Nucleation of superconductivity at a surface in a reversing magnetic field

The linearized Ginzburg–Landau operator H = −∂²/∂x² + (−i∂/∂y − A(x))² + V(x) acts in the continuum half-plane, with ∂ψ/∂x = 0 at x = 0. The field B = A′ is −0.5 for 0 < x < 1 and 1 for x > 1, and A(0) = 0. V is 0.5 for 0 < x < 1, and otherwise 0. Enclose E, the bottom of the spectrum.

Bounds are rounded outwards (lower ones down, upper ones up), and the least values of G and the parabolas' minima are rounded down. Gaps come from the printed numbers.

Here A = −½x and x − 1.5 in turn. For ψ = e^(iky)f(x), the potential for f is (A − k)² + V, with lowest level E(k).

From above, take f = 63 − 4x − 4x² on 0 < x < 3.5, and 0 elsewhere.
x | ∫f² | ∫f′² | ∫Af² | ∫A²f²
0 to 1 | 53483/15 | 208/3 | −51107/60 | 116237/420
1 to 3.5 | 18875/6 | 3880/3 | 5125/8 | 53625/56
The best k is ⟨A⟩ ≈ −0.0315, with energy 0.2030 + 0.1839 − 0.0010 + 0.2656 (the last from V), so E ≤ 0.652.

At k = −0.1, for any continuous F, expanding ∫(f′ + Ff)² ≥ 0 bounds E(k) by the least of G = F′ − F² + (A + 0.1)² + V.
x | F | G | least
0 to 0.25 | 0.08x | 0.59 − 0.1x + 0.2436x² | 0.579
0.25 to 0.5 | 0.08x | 0.59 − 0.1x + 0.2436x² | 0.580
0.5 to 0.75 | 0.02 + 0.04x | 0.5496 − 0.1016x + 0.2484x² | 0.560
0.75 to 1 | 0.05 | 0.5075 − 0.1x + 0.25x² | 0.573
1 to 1.25 | −0.55 + 0.6x | 2.2575 − 2.14x + 0.64x² | 0.582
1.25 to 1.5 | −0.7 + 0.72x | 2.19 − 1.792x + 0.4816x² | 0.585
1.5 to 1.75 | −0.82 + 0.8x | 2.0876 − 1.488x + 0.36x² | 0.586
1.75 to 2 | −0.89 + 0.84x | 2.0079 − 1.3048x + 0.2944x² | 0.575
2 to 2.25 | −0.89 + 0.84x | 2.0079 − 1.3048x + 0.2944x² | 0.562
2.25 to 2.5 | −0.89 + 0.84x | 2.0079 − 1.3048x + 0.2944x² | 0.562
above 2.5 | −1.04 + 0.9x | 1.7784 − 0.928x + 0.19x² | 0.645
The boundary term has the right sign, as F(0) = 0 ≥ 0, so E(−0.1) ≥ 0.560, against an uncertified estimate of 0.610.

Outside −3 ≤ k ≤ 2.5, |A − k| ≥ 2.5 for 0 ≤ x ≤ 1. Any zero of A − k then has 2.5 magnetic lengths of uniform field on each side. Cut out with Neumann ends, that oscillator starts above 0.98|B|, and the potential is higher everywhere else, so E(k) ≥ 0.98. In between, E(k) − k² is a minimum of functions linear in k, so it's concave and lies above its chords. Fine step potentials bound E(k) at each node:
k | E(k) ≥ | parabola below E back to the last node (rounded) | its minimum
−3 | 8.521 | – | –
−0.6 | 0.848 | k² + 0.4029k + 0.7298 | 0.848 at −0.6
−0.1 | 0.609 | k² + 0.2220k + 0.6212 | 0.608 at −0.11
0 | 0.609 | k² + 0.1000k + 0.6090 | 0.606 at −0.05
0.4 | 0.727 | k² − 0.1050k + 0.6090 | 0.606 at 0.05
1.2 | 0.979 | k² − 1.2850k + 1.0810 | 0.668 at 0.64
1.8 | 0.998 | k² − 2.9683k + 3.1010 | 0.898 at 1.48
2.5 | 0.999 | k² − 4.2986k + 5.4954 | 0.875 at 2.15
The weakest stretch, 0 to 0.4, gives E ≥ 0.606.

Finite elements at k = −0.052 give E ≤ 0.607988. Adding nodes where the bound is weakest, with each E(k) bounded to five places:
nodes | weakest k | lower | gap/max abs(B) | seconds
2 | 0.43 | −3.3 | 3.9 | 0.4
4 | 0.45 | 0.41 | 0.20 | 0.7
7 | −0.10 | 0.5996 | 0.0084 | 1
11 | −0.04 | 0.607912 | 7.6e-5 | 2
With 11 nodes, the parabolas stay above the unrounded upper bound outside [−0.06, 0], so any minimizing k lies there.

At k = −0.052, ⟨x⟩ ≈ 1.06, ⟨(A − k)²⟩ ≈ 0.163 and E″ ≈ 1.4, and the regions hold 0.5067 and 0.4933 of the state (uncertified). The band dips at least 0.392 below the bulk Landau level 1.